Bazley's bounds for two electrons on a 3-sphere

Two electrons on the surface of a 3-sphere in ℝ⁴ have H = −½(∇₁² + ∇₂²) + V, with V = 1/r along the chord r, for unit radius. For a radius of 1 bohr the energy is E hartree. E is the lowest level of symmetry ¹Fᵉ, whose states are functions of r times (ζ₁z₂ − ζ₂z₁)(ζ₁² − ζ₂²), with ζ = x + iy.

Bounds are rounded outwards (lower ones down, upper ones up). Gaps and other percentages come from the printed numbers.

Write the state as f(r) times the free state with orbital momenta 1 and 3. On f, H = 9 + K + V, and means ⟨…⟩ have the weight r⁶(4 − r²)^(5/2) on [0, 2]. Here Krᵏ = ¼k(k + 12) rᵏ − k(k + 5) rᵏ⁻², so Kr² = −14 + 7r² and Kr⁴ = −36r² + 16r⁴. ⟨Krᵏ⟩ = 0 and ⟨r⟩ = μ = (65536/15015)/π ≈ 1.389328 give ⟨r⁻¹⟩ = (13/24)μ, ⟨r²⟩ = 2, ⟨r³⟩ = (32/15)μ, ⟨r⁴⟩ = 9/2, ⟨r⁵⟩ = (256/51)μ, ⟨r⁶⟩ = 11, ⟨r⁷⟩ = (4096/323)μ, ⟨r⁸⟩ = 143/5 and ⟨r⁹⟩ = (32768/969)μ.

K has eigenfunctions f₀ = 1, f₁ = 1 − (1/2)r² and f₂ = 1 − (8/7)r² + (2/7)r⁴, at 0, 7 and 16, and ⟨f₁²⟩ = ⟨1 − r² + (1/4)r⁴⟩ = 1 − 2 + 9/8 = 1/8 and ⟨f₂²⟩ = ⟨1 − (16/7)r² + (92/49)r⁴ − (32/49)r⁶ + (4/49)r⁸⟩ = 1 − 32/7 + 414/49 − 352/49 + 572/245 = 1/35. If P projects on the first n, Schwarz's inequality gives Bazley's V ≥ P(PV⁻¹P)⁻¹P. K plus this smaller operator is an n × n matrix with all other levels untouched, so its levels are lower bounds. V⁻¹ = r needs
⟨f₀|r|f₀⟩ = ⟨r⟩ = μ
⟨f₀|r|f₁⟩ = ⟨r − (1/2)r³⟩ = μ − (16/15)μ = −(1/15)μ
⟨f₁|r|f₁⟩ = ⟨r − r³ + (1/4)r⁵⟩ = μ − (32/15)μ + (64/51)μ = (31/255)μ
⟨f₀|r|f₂⟩ = ⟨r − (8/7)r³ + (2/7)r⁵⟩ = μ − (256/105)μ + (512/357)μ = −(1/255)μ
⟨f₁|r|f₂⟩ = ⟨r − (23/14)r³ + (6/7)r⁵ − (1/7)r⁷⟩ = μ − (368/105)μ + (512/119)μ − (4096/2261)μ = −(67/4845)μ
⟨f₂|r|f₂⟩ = ⟨r − (16/7)r³ + (92/49)r⁵ − (32/49)r⁷ + (4/49)r⁹⟩ = μ − (512/105)μ + (23552/2499)μ − (131072/15827)μ + (131072/47481)μ = (6493/237405)μ.
Normalized, V⁻¹ ≈ [[1.389, −0.2620, −0.03223], [−0.2620, 1.351, −0.3215], [−0.03223, −0.3215, 1.330]], which is inverted before rounding.
n = 1 gives the level 1/(μ) ≈ 0.720 < 7, so E − 9 ≥ 0.719.
For n = 2, inverting and adding K gives [[0.747, 0.145], [0.145, 7.768]], with lowest eigenvalue 4.2575 − √(3.5105² + 0.145²) ≈ 0.744 < 16, so E − 9 ≥ 0.744.
For n = 3, inverting and adding K gives [[0.751, 0.159, 0.057], [0.159, 7.819, 0.202], [0.057, 0.202, 16.802]], with lowest eigenvalue 0.747 < 27, so E − 9 ≥ 0.747.

From above, ⟨1/r − (1/2)r⟩ = (13/24)μ − (1/2)μ = (1/24)μ and ⟨1/r − r + (1/4)r³⟩ = (13/24)μ − μ + (8/15)μ = (3/40)μ give the Ritz matrix [[0.753, 0.164], [0.164, 7.834]], with lowest eigenvalue 4.2935 − √(3.5405² + 0.164²) ≈ 0.749. Here are the bounds on E − 9, with gaps relative to V's shift of this level, about 0.748.
n | lower | upper | gap
1 | 0.719 | 0.753 | 4.5%
2 | 0.7440 | 0.7488 | 0.64%
4 | 0.74808 | 0.74849 | 0.055%
8 | 0.748451 | 0.748472 | 0.0028%
16 | 0.74847091 | 0.74847158 | 9.0×10⁻⁵%
32 | 0.748471555 | 0.748471572 | 2.3×10⁻⁶%
The last step divides the gap by (9.0×10⁻⁵)/(2.3×10⁻⁶) ≈ 39 ≈ 2^5.3, and 98% of the rest is the lower bound's, measured from the middle of the final enclosure. Even functions miss the cusp f′(0)/f(0) = 1/6. Inner projections and Rayleigh–Ritz on 6 powers of r, odd ones included (20 ms), give 0.74847157163 ≤ E − 9 ≤ 0.74847157183. Altogether 9.74847157163 ≤ E ≤ 9.74847157183.